Energy bounds for the spin-1 XXZ chain with bonds from the substitution A → AAB, B → BAA

An infinite chain has spins Sₙ of length 1 (ħ = 1). A bond of type A adds SˣₙSˣₙ₊₁ + SʸₙSʸₙ₊₁ + 0.5 SᶻₙSᶻₙ₊₁ to H, and one of type B adds −(SˣₙSˣₙ₊₁ + SʸₙSʸₙ₊₁) − 0.5 SᶻₙSᶻₙ₊₁. The letters are those of the infinite word that A → AAB, B → BAA generates. Bound the ground-state energy per site, e.

Bounds are rounded outwards (lower ones down, upper ones up). Gaps come from the printed bounds.

The word begins AABAABBAAAABAABBAABAAAAB. The letter counts transform by [[2, 2], [1, 1]], with leading eigenvalue 3, so A and B have frequencies 2/3 and 1/3. Counting longer words in the substituted ones gives theirs likewise. Share each term equally among the windows of three spins that hold it. H is the sum of the windows' operators, so e is at least the mean of their lowest levels.

bonds | frequency | operator | lowest level
AA | 5/12 | 0.5 (Sˣ₁Sˣ₂ + Sʸ₁Sʸ₂) + 0.25 Sᶻ₁Sᶻ₂ + 0.5 (Sˣ₂Sˣ₃ + Sʸ₂Sʸ₃) + 0.25 Sᶻ₂Sᶻ₃ | −(1 + √97)/8 ≈ −1.3561
AB | 1/4 | 0.5 (Sˣ₁Sˣ₂ + Sʸ₁Sʸ₂) + 0.25 Sᶻ₁Sᶻ₂ − 0.5 (Sˣ₂Sˣ₃ + Sʸ₂Sʸ₃) − 0.25 Sᶻ₂Sᶻ₃ | −1.25
BA | 1/4 | −0.5 (Sˣ₁Sˣ₂ + Sʸ₁Sʸ₂) − 0.25 Sᶻ₁Sᶻ₂ + 0.5 (Sˣ₂Sˣ₃ + Sʸ₂Sʸ₃) + 0.25 Sᶻ₂Sᶻ₃ | −1.25
BB | 1/12 | −0.5 (Sˣ₁Sˣ₂ + Sʸ₁Sʸ₂) − 0.25 Sᶻ₁Sᶻ₂ − 0.5 (Sˣ₂Sˣ₃ + Sʸ₂Sʸ₃) − 0.25 Sᶻ₂Sᶻ₃ | (1 − √97)/8 ≈ −1.1061

So e ≥ −1.2823.

On four spins equal shares give −1.2506. Shares may depend on the word, if they still add up along the chain. These optimized and rounded ones do better:

bonds | frequency | operator | lowest level
AAA | 1/6 | 0.18 (Sˣ₁Sˣ₂ + Sʸ₁Sʸ₂) + 0.28 Sᶻ₁Sᶻ₂ + 0.64 (Sˣ₂Sˣ₃ + Sʸ₂Sʸ₃) − 0.06 Sᶻ₂Sᶻ₃ + 0.18 (Sˣ₃Sˣ₄ + Sʸ₃Sʸ₄) + 0.28 Sᶻ₃Sᶻ₄ | −1.3061
AAB | 1/4 | 0.18 (Sˣ₁Sˣ₂ + Sʸ₁Sʸ₂) + 0.28 Sᶻ₁Sᶻ₂ + 0.76 (Sˣ₂Sˣ₃ + Sʸ₂Sʸ₃) + 0.1 Sᶻ₂Sᶻ₃ − 0.34 (Sˣ₃Sˣ₄ + Sʸ₃Sʸ₄) − 0.18 Sᶻ₃Sᶻ₄ | −1.5634
ABA | 1/6 | 0.06 (Sˣ₁Sˣ₂ + Sʸ₁Sʸ₂) + 0.12 Sᶻ₁Sᶻ₂ − 0.32 (Sˣ₂Sˣ₃ + Sʸ₂Sʸ₃) − 0.14 Sᶻ₂Sᶻ₃ + 0.06 (Sˣ₃Sˣ₄ + Sʸ₃Sʸ₄) + 0.12 Sᶻ₃Sᶻ₄ | −0.5442
ABB | 1/12 | 0.06 (Sˣ₁Sˣ₂ + Sʸ₁Sʸ₂) + 0.12 Sᶻ₁Sᶻ₂ − 0.64 (Sˣ₂Sˣ₃ + Sʸ₂Sʸ₃) − 0.42 Sᶻ₂Sᶻ₃ − 0.02 (Sˣ₃Sˣ₄ + Sʸ₃Sʸ₄) + 0.1 Sᶻ₃Sᶻ₄ | −0.8055
BAA | 1/4 | −0.34 (Sˣ₁Sˣ₂ + Sʸ₁Sʸ₂) − 0.18 Sᶻ₁Sᶻ₂ + 0.76 (Sˣ₂Sˣ₃ + Sʸ₂Sʸ₃) + 0.1 Sᶻ₂Sᶻ₃ + 0.18 (Sˣ₃Sˣ₄ + Sʸ₃Sʸ₄) + 0.28 Sᶻ₃Sᶻ₄ | −1.5634
BBA | 1/12 | −0.02 (Sˣ₁Sˣ₂ + Sʸ₁Sʸ₂) + 0.1 Sᶻ₁Sᶻ₂ − 0.64 (Sˣ₂Sˣ₃ + Sʸ₂Sʸ₃) − 0.42 Sᶻ₂Sᶻ₃ + 0.06 (Sˣ₃Sˣ₄ + Sʸ₃Sʸ₄) + 0.12 Sᶻ₃Sᶻ₄ | −0.8055

So e ≥ −1.2244.

From above, cut the chain into blocks in symmetrized ground states, so that cut bonds average to zero. For example, open blocks have ground energies −1.686 for A, −1.186 for B, −4.011 for AAA, −3.690 for AAB, −3.888 for ABA and −3.541 for ABB. Optimized cuts give e ≤ −0.759 for blocks of up to 2 spins, −0.942 for 4, −1.022 for 6, −1.051 for 8 and −1.073 for 10. With up to six, the main blocks are AABAA (42% of the spins), AABBA (25%) and BAAAA (25%). After 6 substitutions A and B become blocks of 729 and 729 spins that tile the chain with the frequencies of A and B. On them, matrix-product states of bond dimension 16 have energies of at most −846.12 and −846.21, so the mean energy over the mean length gives e ≤ −1.160.

In the optimized lower bounds below, each window may pass to the next any operator on their common spins, which can beat the shares printed above. A gap is the distance to −1.160, as a fraction of |e| ≈ 1.160.

spins | words | equal shares | gap | optimized | gap | time
3 | 4 | −1.2823 | 11% | −1.266 | 9.1% | 0.4 s
4 | 6 | −1.2506 | 7.8% | −1.220 | 5.2% | 1 s
5 | 9 | −1.225 | 5.6% | −1.195 | 3.0% | 16 s

Hence −1.195 ≤ e ≤ −1.160. The lower bound comes from the optimized windows of five spins in this table, by a separate certificate that is not printed.